The lowest σ level of charges 4 and −1 at R = 0.73, by local energies

In atomic units and in the 3D continuum, one electron has h = −∇²/2 − 4/r₁ + 1/r₂, with the two centres fixed 0.73 apart. Bound its lowest energy E.

Final and intermediate bounds are rounded outwards (lower ones down, upper ones up), with their coefficients and those of P rounded in the safe direction. Gaps come from the printed bounds.

1. One centre. Dropping 1/r₂ leaves an atom: E ≥ −4²/2 = −8.

2. Separation. Put ξ = (r₁ + r₂)/0.73, η = (r₂ − r₁)/0.73, x = (1 − η)/2 and ψ = (ξ + c)^σ·e^(βη − pξ)P(x), with σ = 2.19/(2p) − 1. Then hψ/ψ + 2p²/0.73² = (GP/P − f)/(2r₁r₂), where y = 1/(ξ + c),
f = σ[2pc + σ + 1 − 2(p(c² − 1) + cσ)y + (σ − 1)(c² − 1)y²] and GP = x(1 − x)(4(p² − β²)P + 4βP′ − P″) + (1 − 2x)((2β − 3.65)P − P′).
By Barta's inequality, P > 0 and GP ≥ P·max f prove that h is at least −2p²/R², with R the distance between the centres. P comes from the power series, and a polynomial is nonnegative on [0, 1] if its coefficients' running sums are.
At p = 1.39, σ = 2.19/2.78 − 1 ≈ −0.21223, and c = 1.1 gives f ≤ −0.816 + 0.025y + 0.055y² ≤ −0.791 for 0 < y ≤ 1/2.1.
With β = 1.5, P = 1 has GP + 0.791P = 0.141 + 0.0284x + 1.2716x², with running sums 0.141, 0.1694, 1.441.
So E ≥ −2·1.39²/0.73² ≥ −7.2513.
At p = 1.345, σ = 2.19/2.69 − 1 ≈ −0.18587, and c = 1.06 gives f ≤ −0.6813 − 0.0114y + 0.0273y² ≤ −0.6804 for 0 < y ≤ 1/2.06.
With β = 1.3, P = 1 − 0.37x has GP + 0.6804P = 0.0004 + 0.048852x + 0.494743x² + 0.176157x³, with running sums 0.0004, 0.049252, 0.543995, 0.720152.
So E ≥ −2·1.345²/0.73² ≥ −6.7894.
At p = 1.339, σ = 2.19/2.678 − 1 ≈ −0.18223, and c = 1.06 gives f ≤ −0.6662 − 0.0100y + 0.0267y² ≤ −0.6647 for 0 < y ≤ 1/2.06.
With β = 1.2, P = 1 − 0.59x + 0.06x² has GP + 0.6647P = 0.0047 + 0.005011x + 0.01330444x² + 0.4915946x³ − 0.08470104x⁴, with running sums 0.0047, 0.009711, 0.02301544, 0.51461004, 0.429909.
So E ≥ −2·1.339²/0.73² ≥ −6.7290.
At p = 1.3341, σ = 2.19/2.6682 − 1 ≈ −0.17922, and c = 1.057 gives f ≤ −0.65255 − 0.01183y + 0.02478y² ≤ −0.65244 for 0 < y ≤ 1/2.057.
With β = 1.1, P = 1 − 0.798x + 0.177x² − 0.047x³ has GP + 0.65244P = 0.00044 + 0.00054412x + 0.00026623048x² + 0.031094279x³ − 0.02646123776x⁴ + 0.10712668828x⁵, with running sums 0.00044, 0.00098412, 0.00125035048, 0.03234462948, 0.00588339172, 0.11301008.
So E ≥ −2·1.3341²/0.73² ≥ −6.6798.

3. A trial state. Take e^(−1.4ξ)Y with Y = 1 + 1.6η + 1.4η² + 0.7η³. The volume element is (ξ² − η²)dξ dη. So for charges Z₁ and Z₂ and a decay rate w in ξ, ⟨h⟩ = 2⟨w²(ξ² − 1) + (1 − η²)Y′²/Y² − R(Z₁ + Z₂)ξ − R(Z₁ − Z₂)η⟩/(R²⟨ξ² − η²⟩), with separate averages over ξ and η. The weight e^(−2.8ξ) on ξ > 1 gives ⟨ξ⟩ = 19/14 and ⟨ξ²⟩ = 193/98. Also
Y² = 1 + 3.2η + 5.36η² + 5.88η³ + 4.2η⁴ + 1.96η⁵ + 0.49η⁶ and (1 − η²)Y′² = 2.56 + 8.96η + 12η² + 2.8η³ − 10.15η⁴ − 11.76η⁵ − 4.41η⁶.
The weight Y² has mean 1109/300 on |η| < 1, and gives ⟨η⟩ = 3784/5545, ⟨η²⟩ = 9269/16635 and ⟨(1 − η²)Y′²/Y²⟩ = 1170/1109. So
⟨h⟩ ≈ 2(1.4²·0.96939 + 1.05500 − 2.19·1.35714 − 3.65·0.682417)/(0.73²(1.96939 − 0.557199)), and ⟨h⟩ ≤ −6.6651.

Result: −6.6798 ≤ E ≤ −6.6651. Relative to the trial state's total binding, 6.6651, the gaps are 20.0% (one centre), 8.8% (P of degree 0), 1.9% (P of degree 1), 0.96% (P of degree 2) and 0.22% (P of degree 3). Numerical separation gives −6.6711 (uncertified), 0.0087 above the lower bound and 0.006 below the upper. At p = 1.3341, the best functions of ξ and η would have max f ≈ −0.653076 and min GP/P ≈ −0.649832 (uncertified), where the proof has −0.65244 for both.
With the centres' own energy −4/0.73, the total lies between −12.1593 and −12.1445, at least 4.1445 below the separated limit −8.

Second case. One electron has h = −∇²/2 − 4/r₁ + 1/r₂, with the two centres fixed 1.1 apart.

1. One centre. As in the last case.

2. Separation. Put ξ = (r₁ + r₂)/1.1, η = (r₂ − r₁)/1.1, x = (1 − η)/2 and ψ = (ξ + c)^σ·e^(βη − pξ)P(x), with σ = 3.3/(2p) − 1. Then hψ/ψ + 2p²/1.1² = (GP/P − f)/(2r₁r₂), where y = 1/(ξ + c),
f = σ[2pc + σ + 1 − 2(p(c² − 1) + cσ)y + (σ − 1)(c² − 1)y²] and GP = x(1 − x)(4(p² − β²)P + 4βP′ − P″) + (1 − 2x)((2β − 5.5)P − P′).
At p = 2.1, σ = 3.3/4.2 − 1 ≈ −0.21429, and c = 1.05 gives f ≤ −1.113 − 0.004y + 0.027y² ≤ −1.108 for 0 < y ≤ 1/2.05.
With β = 2.2, P = 1 has GP + 1.108P = 0.008 + 0.48x + 1.72x², with running sums 0.008, 0.488, 2.208.
So E ≥ −2·2.1²/1.1² = −882/121 ≥ −7.2893.
At p = 2.078, σ = 3.3/4.156 − 1 ≈ −0.20597, and c = 1.044 gives f ≤ −1.0572 − 0.0115y + 0.0224y² ≤ −1.0572 for 0 < y ≤ 1/2.044.
With β = 2, P = 1 − 0.443x has GP + 1.0572P = 0.0002 + 0.0384964x + 0.379019152x² + 0.563644848x³, with running sums 0.0002, 0.0386964, 0.417715552, 0.9813604.
So E ≥ −2·2.078²/1.1² ≥ −7.1374.
At p = 2.073, σ = 3.3/4.146 − 1 ≈ −0.20405, and c = 1.044 gives f ≤ −1.0456 − 0.0108y + 0.0221y² ≤ −1.0455 for 0 < y ≤ 1/2.044.
With β = 1.8, P = 1 − 0.855x + 0.223x² − 0.065x³ has GP + 1.0455P = 0.0005 + 0.0019135x + 0.00526532x² + 0.066945148x³ − 0.061043008x⁴ + 0.27490554x⁵, with running sums 0.0005, 0.0024135, 0.00767882, 0.074623968, 0.01358096, 0.2884865.
So E ≥ −2·2.073²/1.1² ≥ −7.1031.

3. A trial state. Take e^(−2.15ξ)Y with Y = 1 + 2.5η + 4η² + 2.7η³. The weight e^(−4.3ξ) on ξ > 1 gives ⟨ξ⟩ = 53/43 and ⟨ξ²⟩ = 2909/1849. Also
Y² = 1 + 5η + 14.25η² + 25.4η³ + 29.5η⁴ + 21.6η⁵ + 7.29η⁶ and (1 − η²)Y′² = 6.25 + 40η + 98.25η² + 89.6η³ − 38.89η⁴ − 129.6η⁵ − 65.61η⁶.
The weight Y² has mean 2221/175 on |η| < 1, and gives ⟨η⟩ = 5162/6663, ⟨η²⟩ = 4309/6663 and ⟨(1 − η²)Y′²/Y²⟩ = 19118/11105. So
⟨h⟩ ≈ 2(2.15²·0.57328 + 1.72157 − 3.3·1.23256 − 5.5·0.774726)/(1.1²(1.57328 − 0.646706)), and ⟨h⟩ ≤ −7.0585.

Result: −7.1031 ≤ E ≤ −7.0585. Relative to the trial state's total binding, 7.0585, the gaps are 13.3% (one centre), 3.3% (P of degree 0), 1.1% (P of degree 1) and 0.63% (P of degree 3). Numerical separation gives −7.0980 (uncertified). At p = 2.073, the best functions of ξ and η would have max f ≈ −1.04607 and min GP/P ≈ −1.04329 (uncertified), where the proof has −1.0455 for both.
With the centres' own energy −4/1.1, the total lies between −10.7395 and −10.6948, at least 2.6948 below the separated limit −8.

Third case. One electron has h = −∇²/2 − 4/r₁ + 1/r₂, with the two centres fixed 1.6 apart.

1. One centre. As in the last case.

2. Separation. Put ξ = (r₁ + r₂)/1.6, η = (r₂ − r₁)/1.6, x = (1 − η)/2 and ψ = (ξ + c)^σ·e^(βη − pξ)P(x), with σ = 4.8/(2p) − 1. Then hψ/ψ + 2p²/1.6² = (GP/P − f)/(2r₁r₂), where y = 1/(ξ + c),
f = σ[2pc + σ + 1 − 2(p(c² − 1) + cσ)y + (σ − 1)(c² − 1)y²] and GP = x(1 − x)(4(p² − β²)P + 4βP′ − P″) + (1 − 2x)((2β − 8)P − P′).
At p = 3.091, σ = 4.8/6.182 − 1 ≈ −0.22355, and c = 1.033 gives f ≤ −1.6011 − 0.0105y + 0.0184y² ≤ −1.6011 for 0 < y ≤ 1/2.033.
With β = 3.2, P = 1 has GP + 1.6011P = 0.0011 + 0.457124x + 2.742876x², with running sums 0.0011, 0.458224, 3.2011.
So E ≥ −2·3.091²/1.6² ≥ −7.4643.
At p = 3.077, σ = 4.8/6.154 − 1 ≈ −0.22002, and c = 1.033 gives f ≤ −1.5702 − 0.0091y + 0.0181y² ≤ −1.5702 for 0 < y ≤ 1/2.033.
With β = 3, P = 1 − 0.43x has GP + 1.5702P = 0.0002 + 0.03653x + 0.76344612x² + 0.80483788x³, with running sums 0.0002, 0.03673, 0.80017612, 1.605014.
So E ≥ −2·3.077²/1.6² ≥ −7.3969.
At p = 3.075, σ = 4.8/6.15 − 1 ≈ −0.21951, and c = 1.033 gives f ≤ −1.5658 − 0.0089y + 0.0180y² ≤ −1.5658 for 0 < y ≤ 1/2.033.
With β = 3, P = 1 − 0.435x − 0.02x² has GP + 1.5658P = 0.0008 + 0.001377x + 0.2733965x² + 1.1563375x³ + 0.03645x⁴, with running sums 0.0008, 0.002177, 0.2755735, 1.431911, 1.468361.
So E ≥ −2·3.075²/1.6² ≥ −7.3873.

3. A trial state. Take e^(−3.16ξ)Y with Y = 1 + 2.4η + 5η² + 10η³ + 7η⁴. The weight e^(−6.32ξ) on ξ > 1 gives ⟨ξ⟩ = 183/158 and ⟨ξ²⟩ = 17057/12482. Also
Y² = 1 + 4.8η + 15.76η² + 44η³ + 87η⁴ + 133.6η⁵ + 170η⁶ + 140η⁷ + 49η⁸ and (1 − η²)Y′² = 5.76 + 48η + 238.24η² + 686.4η³ + 1216η⁴ + 945.6η⁵ − 676η⁶ − 1680η⁷ − 784η⁸.
The weight Y² has mean 84079/1575 on |η| < 1, and gives ⟨η⟩ = 70940/84079, ⟨η²⟩ ≈ 0.735383 and ⟨(1 − η²)Y′²/Y²⟩ ≈ 2.71040. So
⟨h⟩ ≈ 2(3.16²·0.36653 + 2.71040 − 4.8·1.15823 − 8·0.843730)/(1.6²(1.36653 − 0.735383)), and ⟨h⟩ ≤ −7.3513.

Result: −7.3873 ≤ E ≤ −7.3513. Relative to the trial state's total binding, 7.3513, the gaps are 8.8% (one centre), 1.5% (P of degree 0), 0.62% (P of degree 1) and 0.49% (P of degree 2). Numerical separation gives −7.3764 (uncertified). At p = 3.075, the best functions of ξ and η would have max f ≈ −1.56620 and min GP/P ≈ −1.55757 (uncertified), where the proof has −1.5658 for both.
With the centres' own energy −4/1.6, the total lies between −9.8873 and −9.8513, at least 1.8513 below the separated limit −8.